Band bottom of a square array of quantum dots with plane group p4

A particle in the infinite continuum has H = −∇²/(4π²) + V. The cell is spanned by perpendicular vectors of length 1. With centres in fractional coordinates, V = −10 in discs of radius 0.11 centred at (0.05, 3/4), (1/4, 0.05), (3/4, 0.95) and (0.95, 1/4); and V = 0 elsewhere. Bound its least energy E₀.

Bounds are rounded outwards (lower ones down, upper ones up), and each term in a sum's upper bound is rounded up. Percentage widths come from the printed numbers.

The discs fill f = 4×π×0.11² ≈ 0.15205 of the cell. So ⟨V⟩ ≈ −1.521, its variance is σ² ≈ 12.893, and −10 ≤ E₀ ≤ −1.52. Wave vectors are listed in the reciprocal basis, so exp(2πi G·r) is periodic for integers G = (h, j), and |G|² = h² + j². The ground state is periodic, and every wave but the constant has kinetic energy t = |G|² ≥ 1. Temple's bound fails, since 1 − 10 doesn't exceed ⟨V⟩. Capping all those t at 1 lowers H to 1 + V minus the projector on the constant. So E is a lower bound if 1 + V − E is positive, with harmonic mean at least 1. At E = −9.17 that mean is 1/(0.15205/0.17 + 0.84795/10.17) ≈ 1.023.

The Fourier coefficients are V(G) = V f F S, where F = 2J₁(x)/x at x = 2π|G| × radius, and S is the mean of exp(−2πi G·r) over the centres. Let w sum |V(G)|² over a set of equivalent G, so that by Parseval the w total σ². Among the first shells, it vanishes for (1, 1). Off the constant, H ≥ t − 10, so by the Schur complement any E below −9 with Σ w/(t − 10 − E) ≤ ⟨V⟩ − E is a lower bound. Try E = −9.3, with F and w calculated from unrounded values:

G | count | t | x | F | S | w | w/(t − 0.7) ≤
(1, 0) | 4 | 1 | 0.69 | 0.941 | 0.476 | 1.8536 | 6.179
(2, 0) | 4 | 4 | 1.38 | 0.779 | −0.095 | 0.0512 | 0.016
(2, 1) | 4 | 5 | 1.55 | 0.730 | −0.182 | 0.162 | 0.038
(1, 2) | 4 | 5 | 1.55 | 0.730 | −0.769 | 2.915 | 0.678
(2, 2) | 4 | 8 | 1.95 | 0.593 | −0.809 | 2.126 | 0.292
(3, 0) | 4 | 9 | 2.07 | 0.551 | 0.294 | 0.242 | 0.030
(3, 1) | 4 | 10 | 2.19 | 0.511 | 0.559 | 0.7534 | 0.082
(1, 3) | 4 | 10 | 2.19 | 0.511 | −0.559 | 0.7534 | 0.082

The remaining 4.04, or 31% of σ², has t ≥ 13 and adds at most 0.329. The total, 7.726, is under ⟨V⟩ − E ≥ 7.779, so E₀ ≥ −9.3, which is worse than −9.17.

In real space, cut out a disc of radius 0.18 around each dot, with a free (Neumann) wall, which can only lower the energy. These don't overlap, and H ≥ 0 between them. At E = −5.48 the radial solution J₀(qr) has q ≈ 13.358, no node, and u′/u ≈ −13.98 at r = 0.11. The outer solution, with decay rate 14.71 and no slope at the wall, has the lower value −14.01 there. Joined, they make a positive u with Hu ≥ Eu, so E₀ ≥ −5.48, which is better than −9.17.

Now keep all waves below t = Λ, and write [g] for a function's matrix in them. Schur's bound subtracts ([V²] − [V]²)/(Λ − 10 − E) from [V]. Capping the kinetic energy at Λ replaces [V] by [1/(Λ + V − E)]⁻¹ − Λ + E, since a positive g is at least [1/g]⁻¹. Either way, E is a lower bound if t plus that matrix has no eigenvalue below E.

waves | Λ | Ritz (upper) | Schur | capped | width/(⟨V⟩ − E₀) | time
1 | 1 | −1.52 | −10.45 | −9.17 | 222% | 8 ms
9 | 4 | −2.44 | −9.30 | −7.31 | 141% | 6 ms
21 | 8 | −3.57 | −7.48 | −5.90 | 68% | 6 ms
69 | 25 | −4.89 | −5.21 | −5.13 | 7.0% | 12 ms
193 | 64 | −4.940 | −5.017 | −5.009 | 2.0% | 55 ms
593 | 193 | −4.966 | −4.979 | −4.978 | 0.35% | 0.8 s

So −4.978 ≤ E₀ ≤ −4.966. The table's percentages take ⟨V⟩ − E₀ as 3.445. From 69 waves on, the width falls about as Λ^−1.5. The Ritz state has kinetic energy 2.5, and 75% of its weight in the discs, which fill 15%.

Second-order perturbation theory has Σw/t ≈ 1.854 + 0.013 + 0.032 + 0.583 + 0.266 + 0.027 + 0.075 + 0.075, plus at most 0.311. Its energy, in [−4.76, −4.44], is provably too high.

At other strengths:

V scaled by | ⟨V⟩ | capped, one wave | E₀ from 193 waves
−1 | 1.52 | 0.14 | [0.415, 0.419]
0.25 | −0.38 | −1.73 | [−0.612, −0.608]
1 | −1.52 | −9.17 | [−5.009, −4.940]
4 | −6.08 | −39.16 | [−32.36, −31.90]